Moment bounds for ions of spin 1/2 and 3/2 joined by a ligand at 135°

The cluster has six orbitals and eight electrons, with model parameters in eV:
- ion A: orbital d₁ at ε = −2; U = 6
- ligand L: orbitals x and y at ε = −6; U = 3, J = 0.6
- ion B: orbitals d₁, d₂ and d₃ at ε = −10; U = 6, J = 1
Each atom has Σ εᵢnᵢ + U Σ nᵢ↑nᵢ↓, plus Kanamori's (U − 5J/2)nᵢnⱼ − 2J Sᵢ·Sⱼ + J(c†ᵢ↑c†ᵢ↓cⱼ↓cⱼ↑ + h.c.) for each pair of its orbitals. The hopping −t Σσ (c†ᵢσ cⱼσ + h.c.) has t = 1.39 for A(d₁)–L(x); t = −1.39 for B(d₁)–L(x); t = 0.57 for A(d₁)–L(y) and B(d₁)–L(y).

E(S) is this finite model's lowest energy with total spin S, measured from −35 eV, the rounded minimum without hopping. Do high-degree operators on single atoms or bilinears between atoms give the better lower bound?

Bounds are rounded outwards (lower ones down, upper ones up). Gaps and percentages come from the printed numbers, and those marked ≤ are rounded up.

Writing n(s) for n electrons with spin s, the interacting atoms have these lowest energies at and near their fillings:
- A: 0(0) at 0; 1(1/2) at −2; 2(0) at 2
- L: 2(0) at −9.6; 2(1) at −10.8; 3(1/2) at −12; 4(0) at −12
- B: 2(0) at −15; 2(1) at −17; 3(1/2) at −18; 3(3/2) at −21; 4(0) at −15; 4(1) at −17

Without hopping, a lowest state has 1(1/2) on A, 4(0) on L and 3(3/2) on B, at −2 − 12 − 21. With it, numerical eigenvectors give E(0) ≤ 1.2383, E(1) ≤ −1.04074 and E(2) ≤ −0.95520. For certified lower bounds we minimize ⟨H⟩ over symmetric moments that make ⟨X†Y⟩ positive semidefinite for X and Y in one list for the whole cluster, in a state annihilated by Σnᵢ − 8, by the total Sᶻ − S and S⁺, and by operators that lead to an impossible sector. The list always has 1, c, c† and the bilinears within each atom.

One route adds the bilinears between atoms, which gives the D, Q and G conditions. The other makes each interacting atom's density matrix positive, and adds the spin-½ parts of its cubic operators c†cc and quintic ones c†c†ccc, with adjoints, in which just one orbital, a hopping one, appears an odd number of times. For example, with L's orbitals numbered in order, the commutator of c₁↑ with that atom's energy is −6c₁↑ + 3n₁↓c₁↑ + 1.2n₂↑c₁↑ + 1.8n₂↓c₁↑ − 0.6S⁻₂c₁↓ + 0.6c†₁↓c₂↓c₂↑. Spin dressing adds Sᶻc↑ + S⁻c↓, with an ion's spin and another atom's hopping electron.

constraints | moments for each S | seconds | E(1) ≥ | E(2) ≥ | gap/|E(1)|
atomic density matrices | 165, 165 | 0.7 | −1.495 | −0.9607 | 44%
those + cubic | 315, 315 | 1.7 | −1.0938 | −0.95521 | 5.1%
those + cubic + quintic | 827, 827 | 9.3 | −1.0888 | −0.95521 | 4.6%
DQG | 278, 278 | 0.6 | −1.04077 | −0.95521 | ≤0.01%
DQG + atomic density matrices | 323, 323 | 2.1 | −1.04077 | −0.95521 | ≤0.01%
both routes | 923, 923 | 12 | −1.04075 | −0.95521 | ≤0.01%
both + spin dressing | 1227, 1227 | 25 | −1.04075 | −0.95521 | ≤0.01%

For the triplet, which hopping takes down to −1.04 eV, DQG ends within 0.03 meV, while the atomic route leaves 48.06 meV. The trial states put the quintet 85.54 meV above the triplet, and the table proves at least 85.53 meV. These are some uncertified optimal moments for S = 1, each rounded on its own, where a hop is Σσ (c†c + h.c.).

mean of | first row | with cubic | DQG | last row | trial state, symmetrized
electrons in A(d₁) | 1.002 | 1.069 | 1.101 | 1.101 | 1.101
electrons in L(x) | 1.708 | 1.792 | 1.813 | 1.813 | 1.813
electrons in L(y) | 1.982 | 1.972 | 1.978 | 1.978 | 1.978
electrons in B(d₁) | 1.044 | 1.104 | 1.109 | 1.109 | 1.109
electrons in B(d₂) | 1.132 | 1.032 | 1.000 | 1.000 | 1.000
spin squared on A | 0.748 | 0.691 | 0.668 | 0.668 | 0.668
spin squared on B | 3.174 | 3.436 | 3.551 | 3.551 | 3.551
hop A(d₁)–L(x) | 0.968 | 0.690 | 0.629 | 0.629 | 0.629
hop A(d₁)–L(y) | 0.131 | 0.215 | 0.182 | 0.182 | 0.182
hop L(x)–B(d₁) | −0.925 | −0.647 | −0.622 | −0.622 | −0.622
hop L(y)–B(d₁) | 0.113 | 0.198 | 0.179 | 0.179 | 0.179
spin product of A and B | −0.879 | −1.020 | −1.062 | −1.062 | −1.062

Scaling every hopping changes the comparison as follows, leaving out S = 2 (within 1 meV throughout).

S | factor | E(S) ≤ | with cubic | gap | DQG | gap
1 | 0.25 | −0.070094 | −0.07048 | 0.55% | −0.070095 | ≤0.01%
1 | 0.5 | −0.27552 | −0.2809 | 2.0% | −0.27553 | ≤0.01%
1 | 2 | −3.59827 | −3.850 | 7.0% | −3.59831 | ≤0.01%
1 | 4 | −10.9007 | −11.294 | 3.6% | −10.9033 | 0.024%